Energy bounds for the spin-½ Ising–Heisenberg chain with bonds from the substitution A → AAB, B → AA

An infinite chain has spins Sₙ of length ½ (ħ = 1). A bond of type A adds SᶻₙSᶻₙ₊₁ to H, and one of type B adds 0.5 Sₙ·Sₙ₊₁. The letters are those of the infinite word that A → AAB, B → AA generates. Bound the ground-state energy per site, e.

Bounds are rounded outwards (lower ones down, upper ones up). Gaps come from the printed bounds.

The word begins AABAABAAAABAABAAAABAABAA. The letter counts transform by [[2, 2], [1, 0]], with leading eigenvalue 1 + √3, so A and B have frequencies −1 + √3 and 2 − √3. Counting longer words in the substituted ones gives theirs likewise. Share each term equally among the windows of three spins that hold it. H is the sum of the windows' operators, so e is at least the mean of their lowest levels.

bonds | frequency | operator | lowest level
AA | −3 + 2√3 | 0.5 Sᶻ₁Sᶻ₂ + 0.5 Sᶻ₂Sᶻ₃ | −0.25
AB | 2 − √3 | 0.5 Sᶻ₁Sᶻ₂ + 0.25 S₂·S₃ | −(1 + 2√2)/16 ≈ −0.2393
BA | 2 − √3 | 0.25 S₁·S₂ + 0.5 Sᶻ₂Sᶻ₃ | −(1 + 2√2)/16 ≈ −0.2393

So e ≥ −0.2443.

On four spins equal shares give −0.2403. Shares may depend on the word, if they still add up along the chain. These optimized and rounded ones do better:

bonds | frequency | operator | lowest level
AAA | −5 + 3√3 | Sᶻ₂Sᶻ₃ | −0.25
AAB | 2 − √3 | 0.65 Sᶻ₂Sᶻ₃ + 0.15 S₃·S₄ | −(3 + √205)/80 ≈ −0.2165
ABA | 2 − √3 | 0.35 Sᶻ₁Sᶻ₂ + 0.2 S₂·S₃ + 0.35 Sᶻ₃Sᶻ₄ | −(2 + √65)/40 ≈ −0.2516
BAA | 2 − √3 | 0.15 S₁·S₂ + 0.65 Sᶻ₂Sᶻ₃ | −(3 + √205)/80 ≈ −0.2165

So e ≥ −0.2325.

From above, cut the chain into blocks in symmetrized ground states, so that cut bonds average to zero. For example, open blocks have ground energies −0.250 for A, −0.375 for B, −0.750 for AAA, −0.729 for AAB and −0.684 for ABA. Optimized cuts give e ≤ −0.141 for blocks of up to 2 spins, −0.183 for 4, −0.197 for 6, −0.207 for 8, −0.212 for 10, −0.215 for 12 and −0.218 for 14. With up to six, the main blocks are AABAA (29% of the spins), ABAAB (20%) and BAAAA (13%). After 7 substitutions A and B become blocks of 1224 and 896 spins that tile the chain with the frequencies of A and B. On them, matrix-product states of bond dimension 16 have energies of at most −284.173 and −207.914, so the mean energy over the mean length gives e ≤ −0.23214.

In the optimized lower bounds below, each window may pass to the next any operator on their common spins, which can beat the shares printed above. A gap is the distance to −0.23214, as a fraction of |e| ≈ 0.23214.

spins | words | equal shares | gap | optimized | gap | time
3 | 3 | −0.2443 | 5.2% | −0.2443 | 5.2% | 0.1 s
4 | 4 | −0.2403 | 3.5% | −0.23232 | 0.078% | 0.2 s
5 | 6 | −0.2383 | 2.7% | −0.23232 | 0.078% | 0.6 s
6 | 7 | −0.2371 | 2.1% | −0.23232 | 0.078% | 1 s
7 | 8 | −0.2363 | 1.8% | −0.23232 | 0.078% | 9 s

Hence −0.23232 ≤ e ≤ −0.23214. The lower bound comes from the optimized windows of four spins in this table, by a separate certificate that is not printed.